Four spins coupled to three boson modes

X and Z are Pauli matrices, a string is a product of them, and a₁, a₂ and a₃ annihilate bosons. Enclose the lowest eigenvalue E₀ of
  (a) H = −Z₂Z₃ − Z₂Z₄ − X₁ − 4X₂ − X₃ − 4X₄ + 4a₁†a₁ + (a₁ + a₁†)(Z₁ + Z₂ + Z₄) + 4a₂†a₂ + (a₂ + a₂†)(2Z₁ + 2Z₄) + a₃†a₃ + (a₃ + a₃†)(Z₃ + Z₄)
  (b) H = −Z₂Z₃ − 2Z₂Z₄ − 3X₁ − 2X₂ − X₃ − 4X₄ + 2a₁†a₁ + (a₁ + a₁†)(2Z₁ + Z₂ + 2Z₄) + a₂†a₂ + (a₂ + a₂†)(Z₁ + Z₄) + 4a₃†a₃ + (a₃ + a₃†)(Z₃ + Z₄)
  (c) H = −Z₂Z₃ − 2Z₂Z₄ − 4X₁ − 4X₂ − X₃ − X₄ + a₁†a₁ + (a₁ + a₁†)(Z₁ + Z₂ + Z₄) + a₂†a₂ + (a₂ + a₂†)(−Z₁ − Z₄) + 2a₃†a₃ + (a₃ + a₃†)(−Z₃ − Z₄)

Bounds are rounded outwards (lower ones down, upper ones up). Percentages come from the rounded numbers as printed.

(a) A mode of frequency ω that couples to a spin operator Q has ωa†a + (a + a†)Q = ω(a + Q/ω)†(a + Q/ω) − Q²/ω. The first term is nonnegative, and is dropped. Here Q²/ω is
  (Z₁ + Z₂ + Z₄)²/4 = 3/4 + (1/2)Z₁Z₂ + (1/2)Z₁Z₄ + (1/2)Z₂Z₄, for a₁
  (2Z₁ + 2Z₄)²/4 = 2 + 2Z₁Z₄, for a₂
  (Z₃ + Z₄)²/1 = 2 + 2Z₃Z₄, for a₃
so H ≥ −19/4 + K, with K = −Z₂Z₃ − (3/2)Z₂Z₄ − X₁ − 4X₂ − X₃ − 4X₄ − (1/2)Z₁Z₂ − (5/2)Z₁Z₄ − 2Z₃Z₄. On any set of mutually anticommuting strings P, Σ⟨P⟩² ≤ 1, because the operator Σ⟨P⟩P has the mean Σ⟨P⟩² and squares to that same number. These inequalities can be added with weights. The weighted sets
  2 × {X₂, Z₁Z₂}
  4 × {Z₂Z₃, X₂}
  3 × {X₁, Z₁Z₄}
  7 × {X₄, Z₁Z₄}
  6 × {Z₂Z₄, X₂}
  3 × {X₃, Z₃Z₄}
  5 × {X₄, Z₃Z₄}
add up to 4⟨Z₂Z₃⟩² + 6⟨Z₂Z₄⟩² + 3⟨X₁⟩² + 12⟨X₂⟩² + 3⟨X₃⟩² + 12⟨X₄⟩² + 2⟨Z₁Z₂⟩² + 10⟨Z₁Z₄⟩² + 8⟨Z₃Z₄⟩² ≤ 30. By Cauchy–Schwarz, with each squared coupling divided by its coefficient in that sum,
  ⟨K⟩² ≤ 30·(1/4 + (9/4)/6 + 1/3 + 16/12 + 1/3 + 16/12 + (1/4)/2 + (25/4)/10 + 4/8) = 625/4,
so E₀ ≥ −69/4 = −17.25.

For an upper bound, give the spins (⟨Z⟩, ⟨X⟩) = (−0.96, 0.28), (−0.6, 0.8), (−0.96, 0.28), (−0.96, 0.28), so that ⟨Q⟩ is −2.52 for a₁, −3.84 for a₂ and −1.92 for a₃. A coherent state with a = −⟨Q⟩/ω adds −⟨Q⟩²/ω, and ⟨H⟩ = −(−0.6)·(−0.96) − (−0.6)·(−0.96) − 0.28 − 4·0.8 − 0.28 − 4·0.28 − 0.25·6.3504 − 0.25·14.7456 − 3.6864 = −14.9924.

Hence −17.25 ≤ E₀ ≤ −14.9924, a gap of 15% of the trial energy's depth below the mean over all spin states with no bosons (at 0).

(b) Here Q²/ω is
  (2Z₁ + Z₂ + 2Z₄)²/2 = 9/2 + 2Z₁Z₂ + 4Z₁Z₄ + 2Z₂Z₄, for a₁
  (Z₁ + Z₄)²/1 = 2 + 2Z₁Z₄, for a₂
  (Z₃ + Z₄)²/4 = 1/2 + (1/2)Z₃Z₄, for a₃
so H ≥ −7 + K, with K = −Z₂Z₃ − 4Z₂Z₄ − 3X₁ − 2X₂ − X₃ − 4X₄ − 2Z₁Z₂ − 6Z₁Z₄ − (1/2)Z₃Z₄. The weighted sets
  4 × {X₁, Z₁Z₂}
  2 × {Z₂Z₃, X₃}
  4 × {X₁, Z₁Z₄}
  8 × {X₄, Z₁Z₄}
  5 × {Z₂Z₄, X₂}
  3 × {Z₂Z₄, X₄}
  1 × {X₃, Z₃Z₄}
add up to 2⟨Z₂Z₃⟩² + 8⟨Z₂Z₄⟩² + 8⟨X₁⟩² + 5⟨X₂⟩² + 3⟨X₃⟩² + 11⟨X₄⟩² + 4⟨Z₁Z₂⟩² + 12⟨Z₁Z₄⟩² + ⟨Z₃Z₄⟩² ≤ 27. By Cauchy–Schwarz,
  ⟨K⟩² ≤ 27·(1/2 + 16/8 + 9/8 + 4/5 + 1/3 + 16/11 + 4/4 + 36/12 + (1/4)/1) = 124299/440,
so E₀ ≥ −23.8077.

For an upper bound, give the spins (⟨Z⟩, ⟨X⟩) = (0.96, 0.28), (0.96, 0.28), (0.8, 0.6), (0.96, 0.28), so that ⟨Q⟩ is 4.8 for a₁, 1.92 for a₂ and 1.76 for a₃. Then ⟨H⟩ = −0.96·0.8 − 2·0.96·0.96 − 3·0.28 − 2·0.28 − 0.6 − 4·0.28 − 0.5·23.04 − 3.6864 − 0.25·3.0976 = −21.712.

Hence −23.8077 ≤ E₀ ≤ −21.712, a gap of 9.7% of the trial energy's depth below the mean over all spin states with no bosons (at 0).

(c) Here Q²/ω is
  (Z₁ + Z₂ + Z₄)²/1 = 3 + 2Z₁Z₂ + 2Z₁Z₄ + 2Z₂Z₄, for a₁
  (−Z₁ − Z₄)²/1 = 2 + 2Z₁Z₄, for a₂
  (−Z₃ − Z₄)²/2 = 1 + Z₃Z₄, for a₃
so H ≥ −6 + K, with K = −Z₂Z₃ − 4Z₂Z₄ − 4X₁ − 4X₂ − X₃ − X₄ − 2Z₁Z₂ − 4Z₁Z₄ − Z₃Z₄. The weighted sets
  2 × {X₁, Z₁Z₂}
  1 × {Z₂Z₃, X₂}
  3 × {X₁, Z₁Z₄}
  1 × {X₄, Z₁Z₄}
  4 × {Z₂Z₄, X₂}
  1 × {X₃, Z₃Z₄}
add up to ⟨Z₂Z₃⟩² + 4⟨Z₂Z₄⟩² + 5⟨X₁⟩² + 5⟨X₂⟩² + ⟨X₃⟩² + ⟨X₄⟩² + 2⟨Z₁Z₂⟩² + 4⟨Z₁Z₄⟩² + ⟨Z₃Z₄⟩² ≤ 12. By Cauchy–Schwarz,
  ⟨K⟩² ≤ 12·(1 + 16/4 + 16/5 + 16/5 + 1 + 1 + 4/2 + 16/4 + 1) = 1224/5,
so E₀ ≥ −21.6461.

For an upper bound, give the spins (⟨Z⟩, ⟨X⟩) = (−0.96, 0.28), (−0.96, 0.28), (−0.96, 0.28), (−1, 0), so that ⟨Q⟩ is −2.92 for a₁, 1.96 for a₂ and 1.96 for a₃. Then ⟨H⟩ = −(−0.96)·(−0.96) − 2·(−0.96)·(−1) − 4·0.28 − 4·0.28 − 0.28 − 8.5264 − 3.8416 − 0.5·3.8416 = −19.6504.

Hence −21.6461 ≤ E₀ ≤ −19.6504, a gap of 10% of the trial energy's depth below the mean over all spin states with no bosons (at 0).